A sum of squares for an Anderson impurity model on a single bond

The operator cᵢσ removes an electron of spin σ, with nᵢσ = c†ᵢσcᵢσ and nᵢ = nᵢ↑ + nᵢ↓. Summing over both spins, over all sites and over the bond 1–2, H = −Σ t(c†ᵢσcⱼσ + h.c.) + Σ U nᵢ↑nᵢ↓ + Σ ε nᵢ. There are N particles. Enclose the lowest eigenvalue E₀ for
  (a) t = 2; U = 2 on site 1 and 0 elsewhere; ε = 1 on site 1 and 0 elsewhere; N = 2
  (b) t = 1; U = 4 on site 1 and 0 elsewhere; ε = −4 on site 1 and 0 elsewhere; N = 2

Bounds are rounded outwards (lower ones down, upper ones up). Unless stated otherwise, percentages come from the rounded numbers as printed.

(a) The aim is to write the energy as a constant plus squares A†A, whose means cannot be negative. H is unchanged by complex conjugation and ↑ ↔ ↓. Average the ground state over the group that these generate, and write ≃ between operators that then have equal means. Then H ≃ 2n₁↑ − 8c†₁↑c₂↑ + 2n₁↑n₁↓. Take
  A₁ = 5c†₁↑ + 7c†₂↑ − n₁↓c†₁↑
    A₁†A₁ = 74 − 25n₁↑ − 9n₁↓ − 49n₂↑ + 9n₁↑n₁↓ − (35c†₁↑c₂↑ − 7n₁↓c†₁↑c₂↑ + h.c.) ≃ 74 − 34n₁↑ − 49n₂↑ − 70c†₁↑c₂↑ + 9n₁↑n₁↓ + 14n₁↑c†₁↓c₂↓
  A₂ = 10 − 10n₂↓ − 7c†₁↓c₂↓ + 3n₁↑n₁↓
    A₂†A₂ = 100 − 51n₂↓ + 69n₁↑n₁↓ − 49n₁↓n₂↓ − 60n₁↑n₁↓n₂↓ − (70c†₁↓c₂↓ + 21n₁↑c†₁↓c₂↓ + h.c.) ≃ 100 − 51n₂↑ − 140c†₁↑c₂↑ + 69n₁↑n₁↓ − 49n₁↑n₂↑ − 42n₁↑c†₁↓c₂↓ − 60n₁↑n₁↓n₂↑
  (Σn − 2) ≃ −2 + 2n₁↑ + 2n₂↑, whose mean is 0
Let W = 3A₁†A₁ + A₂†A₂ + 99(Σn − 2), and compare it with the energy term by term:
operator | coefficient in W | in 48H
c†₁↑c₂↑ | 3·(−70) − 140 = −350 | −384
n₁↑n₁↓ | 3·9 + 69 = 96 | 96
n₁↑ | 3·(−34) + 99·2 = 96 | 96
n₂↑ | 3·(−49) − 51 + 99·2 = 0 | 0
n₁↑c†₁↓c₂↓ | 3·14 − 42 = 0 | 0
n₁↑n₁↓n₂↑ | −60 | 0
n₁↑n₂↑ | −49 | 0
1 | 3·74 + 100 + 99·(−2) = 124 | 0
So 48H ≃ W − 124 − 34c†₁↑c₂↑ + 49n₁↑n₂↑ + 60n₁↑n₁↓n₂↑. As ⟨W⟩ ≥ 0 and products of n's have means in [0, 1] and the other terms in [−½, ½], E₀ ≥ (−124 − 17)/48 = −47/16 = −2.9375.

For an upper bound, take the state (unnormalized; a ket lists its sites' occupations 0, ↑, ↓ or 2, and its own creation operators stand in the order of those sites, ↑ before ↓):
  3|20⟩ + 5|↑↓⟩ − 5|↓↑⟩ + 7|02⟩ on sites 1 and 2, with ⟨c†₁↑c₂↑⟩ = ⟨c†₁↓c₂↓⟩ = 25/54, ⟨n₁↑n₁↓⟩ = 1/12, ⟨n₁↑⟩ = ⟨n₁↓⟩ = 17/54
This gives −8·(25/54) = −100/27 from the hopping, 2·(1/12) = 1/6 from the interaction and 2·(17/54) = 17/27 from the site terms. So ⟨H⟩ = −157/54 ≤ −2.9074.

Hence −2.9375 ≤ E₀ ≤ −2.9074, a gap of 0.81% of the energy that the trial state gains by hopping (3.704). Numerically (uncertified) E₀ ≈ −2.9085, so the lower bound has 96% of the slack. Of the unrounded lower bound's slack in the ground state, in shares rounded to add up, the squares in turn hold 1%, 7%, and the leftover terms 92%.

(b) Average as before. Then H ≃ −8n₁↑ − 4c†₁↑c₂↑ + 4n₁↑n₁↓. Take
  A₁ = 3 + n₁↓ − 6n₂↑ − 9c†₁↑c₂↑ + c†₂↑c₁↑ + 3n₁↑n₁↓
    A₁†A₁ = 9 + n₁↑ + 7n₁↓ + 81n₂↑ + 33n₁↑n₁↓ − 82n₁↑n₂↑ − 12n₁↓n₂↑ − 36n₁↑n₁↓n₂↑ − (30c†₁↑c₂↑ + 35n₁↓c†₁↑c₂↑ + h.c.) ≃ 9 + 8n₁↑ + 81n₂↑ − 60c†₁↑c₂↑ + 33n₁↑n₁↓ − 82n₁↑n₂↑ − 12n₁↑n₂↓ − 70n₁↑c†₁↓c₂↓ − 36n₁↑n₁↓n₂↑
  A₂ = 3c†₁↑c†₁↓ + c†₁↑c†₂↓ (a Q condition, as squares of pairs c†c† are called)
    A₂†A₂ = 10 − 10n₁↑ − 9n₁↓ − n₂↓ + 9n₁↑n₁↓ + n₁↑n₂↓ − (3c†₁↓c₂↓ − 3n₁↑c†₁↓c₂↓ + h.c.) ≃ 10 − 19n₁↑ − n₂↑ − 6c†₁↑c₂↑ + 9n₁↑n₁↓ + n₁↑n₂↓ + 6n₁↑c†₁↓c₂↓
  (Σn − 2) ≃ −2 + 2n₁↑ + 2n₂↑, whose mean is 0
Let W = 2A₁†A₁ + 24A₂†A₂ − 69(Σn − 2):
operator | in W | in 72H
c†₁↑c₂↑ | 2·(−60) + 24·(−6) = −264 | −288
n₁↑n₁↓ | 2·33 + 24·9 = 282 | 288
n₁↑ | 2·8 + 24·(−19) − 69·2 = −578 | −576
n₂↑ | 2·81 + 24·(−1) − 69·2 = 0 | 0
n₁↑n₂↓ | 2·(−12) + 24 = 0 | 0
n₁↑c†₁↓c₂↓ | 2·(−70) + 24·6 = 4 | 0
n₁↑n₁↓n₂↑ | 2·(−36) = −72 | 0
n₁↑n₂↑ | 2·(−82) = −164 | 0
1 | 2·9 + 24·10 − 69·(−2) = 396 | 0
So 72H ≃ W − 396 + 2n₁↑ − 24c†₁↑c₂↑ + 6n₁↑n₁↓ + 164n₁↑n₂↑ − 4n₁↑c†₁↓c₂↓ + 72n₁↑n₁↓n₂↑. Thus E₀ ≥ (−396 − 12 − 2)/72 = −205/36 ≥ −5.6945.

For an upper bound, take the state:
  4|20⟩ + 3|↑↓⟩ − 3|↓↑⟩ + |02⟩ on sites 1 and 2, with ⟨c†₁↑c₂↑⟩ = ⟨c†₁↓c₂↓⟩ = 3/7, ⟨n₁↑n₁↓⟩ = 16/35, ⟨n₁↑⟩ = ⟨n₁↓⟩ = 5/7
This gives −4·(3/7) = −12/7 from the hopping, 4·(16/35) = 64/35 from the interaction and −8·(5/7) = −40/7 from the site terms. So ⟨H⟩ = −28/5 = −5.6.

Hence −5.6945 ≤ E₀ ≤ −5.6, a gap of 5.5% of the energy that the trial state gains by hopping (1.714). Numerically E₀ ≈ −5.6039, so the lower bound has 96% of the slack. The squares hold 6%, under 1%, and the leftover terms 94%.